Casimir inequalities for a spin-(½, 1, 1) Heisenberg strip with three sites, one square and three pentagons per cell

Each cell n ∈ ℤ has spins aₙ, bₙ and cₙ of lengths ½, 1 and 1 (ħ = 1), and

H = Σₙ [2 (aₙ·bₙ + bₙ·aₙ₊₁ + aₙ·cₙ + cₙ·aₙ₊₂) + cₙ·cₙ₊₁].

Bound the ground-state energy per cell, e, in exact rationals by adding angular momenta.

Bounds and percentage ranges are rounded outwards (lower ends down, upper ends up), but a fraction's decimal after ≈ is rounded to the nearest. The gap and percentages come from the printed bounds.

Averaged over n, let x = ⟨aₙ·bₙ + bₙ·aₙ₊₁⟩/2, y = ⟨aₙ·cₙ + cₙ·aₙ₊₂⟩/2 and z = ⟨cₙ·cₙ₊₁⟩, so that e = 4x + 4y + z. A block here is two groups of spins, with one coupling inside each and one between them. The pairs in a group of total length A add up to [A(A + 1) − Σs(s + 1)]/2, and groups of lengths A ≥ B have a scalar product in [−B(A + 1), AB]. A block's lowest level, averaged over its images under the lattice's symmetries, is a linear inequality on the means, and a linear program combines these.

Single bonds give x ≥ −1, y ≥ −1 and z ≥ −2, so e ≥ −4 − 4 − 2 = −10.

Blocks of three spins:
- a₁·(b₁ + c₁) ≥ −½×(2 + 1), so x + y ≥ −3/2 (the last optimum had −2).
- c₂·(c₁ + c₃) ≥ −1×(2 + 1), so z ≥ −3/2 (was −2).
Then e = 4(x + y) + z ≥ −6 − 3/2 = −15/2 = −7.5. An optimal point is x = −3/4, y = −3/4, z = −3/2.

Blocks of four spins:
- a₂·(b₁ + b₂ + c₂) ≥ −½×(3 + 1), so 2x + y ≥ −2 (was −9/4).
- a₃·(c₁ + b₂ + c₃) ≥ −½×(3 + 1), so x + 2y ≥ −2 (was −9/4).
- c₂·(c₁ + a₂ + c₃) ≥ −1×(5/2 + 1), so y + 2z ≥ −7/2 (was −15/4).
Then e = (3/2)(2x + y) + (x + 2y) + (1/2)(y + 2z) ≥ −3 − 2 − 7/4 = −27/4 = −6.75. An optimal point is x = −2/3, y = −2/3, z = −17/12.

Blocks of five spins:
- a₃·(c₁ + b₂ + b₃ + c₃) ≥ −½×(4 + 1), so x + y ≥ −5/4 (was −4/3).
- c₂·(c₁ + a₂ + c₃ + a₄) ≥ −1×(3 + 1), so y + z ≥ −2 (was −25/12).
Then e = 2(x + y) + (2x + y) + (y + z) ≥ −5/2 − 2 − 2 = −13/2 = −6.5. An optimal point is x = −3/4, y = −1/2, z = −3/2. Such blocks of six gain nothing in x, y and z alone.

Bring in the uncoupled p = ⟨bₙ·cₙ + cₙ·bₙ₊₁⟩/2, q = ⟨bₙ·bₙ₊₁⟩, r = ⟨bₙ·cₙ₊₁ + cₙ·bₙ₊₂⟩/2 and t = ⟨cₙ·cₙ₊₂⟩, which must cancel in the end:
- With c₁ + b₂ + b₃ + c₃ of length 0, 1, 2, 3 or 4, 8 a₃·(c₁ + b₂ + b₃ + c₃) + c₁·b₂ + c₁·b₃ + c₁·c₃ + b₂·b₃ + b₂·c₃ + b₃·c₃ is at least −4, −11, −13, −14 or −14, so 16x + 16y + 2p + q + 2r + t ≥ −14.
- With c₁ + c₂ of length 0, 1 or 2, −b₁·(c₁ + c₂) + c₁·c₂ is at least 0 − 2 = −2, −1 − 1 = −2 or −2 + 1 = −1, so z − p − r ≥ −2.
- b₁·b₂ ≤ 1×1, so q ≤ 1.
- c₁·c₃ ≤ 1×1, so t ≤ 1.
Then e = (1/4)(16x + 16y + 2p + q + 2r + t) + (1/2)z + (1/2)(z − p − r) − (1/4)q − (1/4)t ≥ −7/2 − 3/4 − 1 − 1/4 − 1/4 = −23/4 = −5.75. An optimal point is x = −11/16, y = −3/8, z = −3/2, p = 1/4, q = 1, r = 1/4, t = 1.

All two-group blocks of up to six among nine consecutive spins (ordered a₁, b₁, c₁, a₂, …), with 16 unknowns, give e ≥ −5.7082 from 12 inequalities, a separate certificate that is not printed. The uncoupled p, q, r and t were picked with hindsight, by trying subsets of the means in this program's certificate.

From above, take products of blocks in which two groups at full length are coupled to their least total spin. The projection theorem gives the moments, and a bond between blocks has their product. Periods of 1, 2 and 3 cells were searched.
- Single spins, repeated every cell: point a₁ up and b₁, c₁ down. Then x = −1/2, y = −1/2 and z = 1, so e ≤ −3.
- Pairs, repeated every two cells: couple b₂ with a₂ to total spin ½, pointing down, so that ⟨a₂·b₂⟩ = −1, ⟨bᶻ₂⟩ = −2/3 and ⟨aᶻ₂⟩ = 1/6; point a₁, c₂ up and b₁, c₁ down. Then x = (−1/2 − 1 − 1/6 − 1/3)/4 = −1/2, y = (−2×1/2 + 2×1/6)/4 = −1/6 and z = −1, so e ≤ −11/3 ≈ −3.6667.
- Up to five spins, repeated every three cells: couple b₁ + b₂ + b₃ (spin 3) with a₂ + a₃ (spin 1) to total spin 2, pointing up, so that, for example, ⟨b₁·a₂⟩ = −2/3, ⟨bᶻ₁⟩ = 8/9 and ⟨aᶻ₂⟩ = −1/3; couple c₂ + c₄ (spin 2) with c₃ + a₄ (spin 3/2) to total spin ½, pointing up, so that, for example, ⟨c₂·c₃⟩ = −3/2, ⟨c₂·a₄⟩ = −3/4, ⟨cᶻ₂⟩ = 1/2, ⟨cᶻ₃⟩ = −1/3 and ⟨aᶻ₄⟩ = −1/6. Then x = (−2×4/27 − 4×2/3)/6 = −40/81, y = (−2×3/4 − 2×1/6 + 2×1/9)/6 = −29/108 and z = (1/4 − 2×3/2)/3 = −11/12, so e ≤ −1285/324 ≈ −3.9660.

Numerically, locally translation-invariant density matrices on 8 spins certify e ≥ −5.396 (1 s for the best cluster tried), and a matrix-product state of bond dimension 32 certifies e ≤ −5.171 (2 s). The gap between the rational bounds −5.7082 (from all two-group blocks) and −1285/324 is 1.74, about 34% of |e| ≈ 5.171. By the numerical bounds, the rational lower bound's own error is 17 to 31% of that gap.

The matrix-product state has x = −0.5562, y = −0.4635, z = −1.0927, p = 0.2431, q = 0.9243, r = 0.2611 and t = 0.8552 (uncertified). Its excess over −23/4, which includes its own error, is the sum of each inequality's slack times its multiplier:

inequality | slack | multiplier | product
16x + 16y + 2p + q + 2r + t ≥ −14 | 0.4727 | 1/4 | 0.1182
z ≥ −3/2 | 0.4073 | 1/2 | 0.2037
z − p − r ≥ −2 | 0.4031 | 1/2 | 0.2016
q ≤ 1 | 0.0757 | 1/4 | 0.0189
t ≤ 1 | 0.1448 | 1/4 | 0.0362

These products, from the rounded means, add up to 0.5786.